Vibrational levels v = 0 to 6 of ⁷Li³⁴S

The ²Π state of ⁷Li³⁴S, not rotating and with electron spin ignored, is modelled in cm⁻¹ on the whole line by

H = −4.175 d²/dx² + V, V = 20150y² + 2000y⁴ − 400y⁵, y = 1 − e⁻ˣ < 1.

Here x = 1.2(r − 2.159) for a bond length r in Å, and the reduced mass 5.8149 u gives the kinetic coefficient K = 4.175. V was fitted to CCSD(T)/def2-TZVPP energies from 1.81 to 2.76 Å (rms error 6 cm⁻¹ about its unrounded minimum) and made to keep a single well outside that range; the rounded numbers define H.

Enclose the eigenvalues E₀ < … < E₆. Could a single Morse curve have these 7 levels? All claims are about this model, not about experiment.

Bounds, including derived ones and any figure marked "at least", are rounded outwards (lower ones down, upper ones up). Unless stated otherwise, widths and differences come from the printed numbers.

A lower bound on E₆ from a trial function needs one on E₇ first. The Morse curve M = 20600y² − 28 lies under V, since V − M ≈ 28 − 450y² + 2000y⁴ − 400y⁵ is never negative for y ≤ 1 (Sturm's theorem). Its levels, 586.5322(v + ½) − 4.175(v + ½)² − 28, are lower bounds by the min–max principle: E₀ ≥ 264.2, E₁ ≥ 842.4, E₂ ≥ 1412.2, E₃ ≥ 1973.7, E₄ ≥ 2526.8, E₅ ≥ 3071.6, E₆ ≥ 3608.0 and E₇ ≥ 4136.1.

As trial functions take φ_v = exp(−(69.53 − v)x − 70.04e⁻ˣ) L_v^(139.06 − 2v)(140.08e⁻ˣ), with L a Laguerre polynomial. They are the eigenfunctions of a Morse curve close to 20481(y − 0.000143)², and their mean energies ε and variances σ² are rational. Kato's inequalities, ε − σ²/(β − ε) ≤ E_v ≤ ε + σ²/(ε − α) for E_(v−1) ≤ α < ε < β ≤ E_(v+1), pass each level's best bound so far to its neighbour. Going down, the first step is 3618.7641 − 68.098/(4136.1 − 3618.7641) for E₆. Going up from E₀ ≤ 289.317, the first step is 862.2797 + 11.91/572.9627 for E₁.

v | ε | σ² | lower | upper
0 | 289.3162 | 6.437 | 289.304 | 289.317
1 | 862.2797 | 11.91 | 862.258 | 862.301
2 | 1428.0648 | 19.92 | 1428.029 | 1428.101
3 | 1986.6382 | 24.93 | 1986.593 | 1986.683
4 | 2537.9671 | 28.63 | 2537.914 | 2538.020
5 | 3082.0195 | 38.79 | 3081.947 | 3082.091
6 | 3618.7641 | 68.098 | 3618.632 | 3618.891

Lehmann's method uses all functions at once: if (H − λ)(H − 4136.1) is negative on a j-dimensional space, at least j levels lie between λ and 4136.1, and as at most 7 lie below that, E_(7−j) > λ. Take exp(−(63.53 + k)x − 70.04e⁻ˣ) for k = 0, …, N − 1, which span φ₀ to φ₆ at N = 7. With Ritz values from above, the widths for some of the levels, in parts per million of the fundamental (573.0 cm⁻¹), are as follows. The first row is the table above, and the others are taken before rounding. Only the first row's time includes optimizing the exponents.

functions | E₀ | E₁ | E₃ | E₄ | E₅ | E₆ | time
one each | 23 | 75 | 160 | 180 | 250 | 450 | 600 ms
N = 7 | 0.0037 | 0.12 | 5.7 | 19 | 52 | 210 | 8 ms
N = 11 | <0.001 | <0.001 | <0.001 | 0.0012 | 0.025 | 7.0 | 10 ms
N = 15 | <0.001 | <0.001 | <0.001 | <0.001 | <0.001 | <0.001 | 10 ms

Combining the same 7 functions divides the width by 6200 for E₀, and by 2.1 for E₆. For v = 3 and 4, ε is provably below E_v (by up to 0.0014), so the mean alone would have been a false upper bound. The best of these enclosures for ⁷Li³⁴S, rounded outwards, are:

v | E_v | E_v − 2E_(v−1) + E_(v−2)
0 | [289.31074, 289.31075] | –
1 | [862.26996, 862.26997] | –
2 | [1428.05920, 1428.05921] | [−7.17000, −7.16996]
3 | [1986.63827, 1986.63828] | [−7.21019, −7.21015]
4 | [2537.96846, 2537.96847] | [−7.24890, −7.24886]
5 | [3082.01243, 3082.01244] | [−7.28624, −7.28620]
6 | [3618.73422, 3618.73423] | [−7.32220, −7.32216]

A Morse spectrum has equal second differences, so these levels are not one. Extrapolating it from the lowest three gives 15E₂ − 24E₁ + 10E₀ for v = 6. That lies in [3619.51612, 3619.51661], and is too high by at least 0.78 cm⁻¹.

Gaps and ratios use the printed bounds unless stated. Intermediate decimals and uncertified values are each rounded from full precision.